A moment hierarchy for spins 2 and 5/2 on a triangular orthobicupola

Sites 1…6 have spin s = 5/2; sites 7…12 have spin s = 2. H = Σ J Sᵢ·Sⱼ over 24 bonds:
J = 2 on 1–2, 1–6, 2–3, 3–4, 4–5, 5–6
J = 1 on 1–7, 1–10, 2–7, 2–10, 3–8, 3–11, 4–8, 4–11, 5–9, 5–12, 6–9, 6–12, 7–8, 7–9, 8–9, 10–11, 10–12, 11–12
It has 7.3×10⁸ states and 12 site symmetries. Enclose its ground-state energy E₀.

Bounds are rounded outwards (lower ones down, upper ones up). Gaps and percentages come from the printed bounds.

Luttinger–Tisza. As a matrix, J + diag(μ) ⪰ 0 for μ = 4 on {1…6} and 2 on {7…12}. Then H + ½Σ μSᵢ² is a sum of squares, and E₀ ≥ −½Σ μ s(s+1) = −½(6×4×8.75 + 6×2×6) ≥ −141.00. With s² instead, unentangled states have ⟨H⟩ ≥ −99.00.

Or split H into solvable pieces and their symmetry images, and add up the minima. S(A) sums the spins on the sites A:
  0.5 S(1,2,7)² ≥ 0; likewise S(1,2,10)², S(3,4,8)², S(3,4,11)², S(5,6,9)² and S(5,6,12)²
  0.5 S(7,8,9)² ≥ 0; likewise S(10,11,12)²
  2 S₁·S₆ ≥ −2×(5/2)×(5/2 + 1) = −17.5; likewise S₂·S₃ and S₄·S₅
Pairs in several pieces get their full J: 2×1 = 2 on 1–2 (and pairs equivalent by symmetry). Subtract the squares' s(s+1) terms, 6×8.75 + 6×6 = 88.5. So E₀ ≥ −3×17.5 − 88.5 = −141.

From above, couple spins of sizes a and b to c (a ⊗ b → c), step by step. In a coupled state Sᵢ acts as gᵢS(A) (projection theorem), with g = 1 at first. Joining A to B adds the energy K times the product S(A)·S(B), where K = Σ J gᵢgⱼ over the bonds between them:
  Align S(1,5) to 5: g = 1/2.
  Align S(2,4) to 5: g = 1/2.
  S₁₀ with S₁₁, 2 ⊗ 2 → 2: product (6 − 6 − 6)/2 = −3, K = 1, energy −3; g scales by 1/2 and 1/2.
  S₈ with S₉, 2 ⊗ 2 → 2: product (6 − 6 − 6)/2 = −3, K = 1, energy −3; g scales by 1/2 and 1/2.
  S(2,4) with S₃, 5 ⊗ 5/2 → 5/2: product (8.75 − 30 − 8.75)/2 = −15, K = 2×2×(1/2) = 2, energy −30; g scales by (30 − 15)/8.75 = 12/7 and −5/7.
  S(1,5) with S(2,3,4), 5 ⊗ 5/2 → 5/2: product (8.75 − 30 − 8.75)/2 = −15, K = 2×2×(1/2)×(6/7) = 12/7, energy −180/7; g scales by (30 − 15)/8.75 = 12/7 and −5/7.
  S₇ with S(8,9), 2 ⊗ 2 → 0: product (0 − 6 − 6)/2 = −6, K = 2×1×(1/2) = 1, energy −6.
  S(10,11) with S₁₂, 2 ⊗ 2 → 0: product (0 − 6 − 6)/2 = −6, K = 2×1×(1/2) = 1, energy −6.
  S(1…5) with S₆, 5/2 ⊗ 5/2 → 0: product (0 − 8.75 − 8.75)/2 = −8.75, K = 2×2×(6/7) = 24/7, energy −30.
So E₀ ≤ −2×3 − 2×30 − 180/7 − 2×6 = −726/7, with S = 0.

Matrix-product states of spin 0 keeping 10, 30, 100 and 300 multiplets (17 s) certify E₀ ≤ −106.19, −112.70, −114.66 and −114.90. From below, minimize ⟨H⟩ over moments that obey ⟨O†O⟩ ≥ 0 for O in a growing span of operators, and two commutator conditions that any ground state meets. Quadratics are Sᵢ·Sⱼ, Sᵢ×Sⱼ and the symmetric traceless tensors SᵢᵃSⱼᵇ (also with i = j). Gaps are relative to the best trial energy, −114.90:
  the identity and the 12 spins, which is Luttinger–Tisza with the best μ (10 moments, <0.1 s): E₀ ≥ −141.00, gap 23%
  + quadratics on the 24 bonds (117 moments, 0.1 s): E₀ ≥ −119.52, gap 4.0%
  + quadratics on 57 pairs within distance 2 (235 moments, 0.3 s): E₀ ≥ −118.27, gap 2.9%
  + quadratics on all 66 pairs (236 moments, 0.2 s): E₀ ≥ −118.19, gap 2.9%
  + ⟨[H, Sᵢ·Sⱼ×Sₖ]⟩ = 0 (236 moments, 0.2 s): E₀ ≥ −118.17, gap 2.8%
  + ⟨[O†, [H, O]]⟩ ≥ 0 (236 moments, 0.8 s): E₀ ≥ −117.70, gap 2.4%
  + Sᵢ(Sⱼ·Sₖ) and Sᵢ·Sⱼ×Sₖ on connected sites (1783 moments, 6 s): E₀ ≥ −116.24, gap 1.2%
So −9.687 ≤ E₀/12 ≤ −9.575. Entanglement gains at least −99 + 114.9 = 15.9, and the enclosure's width, 1.34, is 8.4% of that.

The quadratics gain 22.81 in reaching −118.19. That bound falls to −120.06 (8% of the gain lost) without Sᵢ·Sⱼ, falls to −136.38 (80% of the gain lost) without Sᵢ×Sⱼ and falls to −118.22 (under 1% of the gain lost) without the tensors.

Uncertified mean ⟨Sᵢ·Sⱼ⟩ in the last relaxation (trial state in brackets), for 57 of the 66 pairs:
  distance 1: −5.00 (−5.03) on 3 pairs like 1–2, −7.36 (−7.31) on 3 pairs like 1–6, −2.19 (−2.10) on 12 pairs like 1–7, −2.64 (−2.60) on 6 pairs like 7–8
  distance 2: 4.06 (4.07) on 6 pairs like 1–3, −0.02 (−0.04) on 12 pairs like 1–8, 1.96 (1.85) on 12 pairs like 1–9
  distance 3: −4.02 (−3.98) on 3 pairs like 1–4
The pieces' gap of 23% arises as the trial state's unrounded correlations give 0.5 S(1,2,7)² ≈ 2.5 against 0, 0.5 S(7,8,9)² ≈ 1.2 against 0 and 2 S₁·S₆ ≈ −14.6 against −17.5.

With ⟨H⟩ at most the trial energy, quadratics and commutators certify that in any ground state ⟨Sᵢ·Sⱼ⟩, averaged over the 12 pairs like 1–7, is in [−3.17, −1.3], out of [−7, 5]. Likewise S(S+1) ≤ 10.3, so the total spin is at most 2.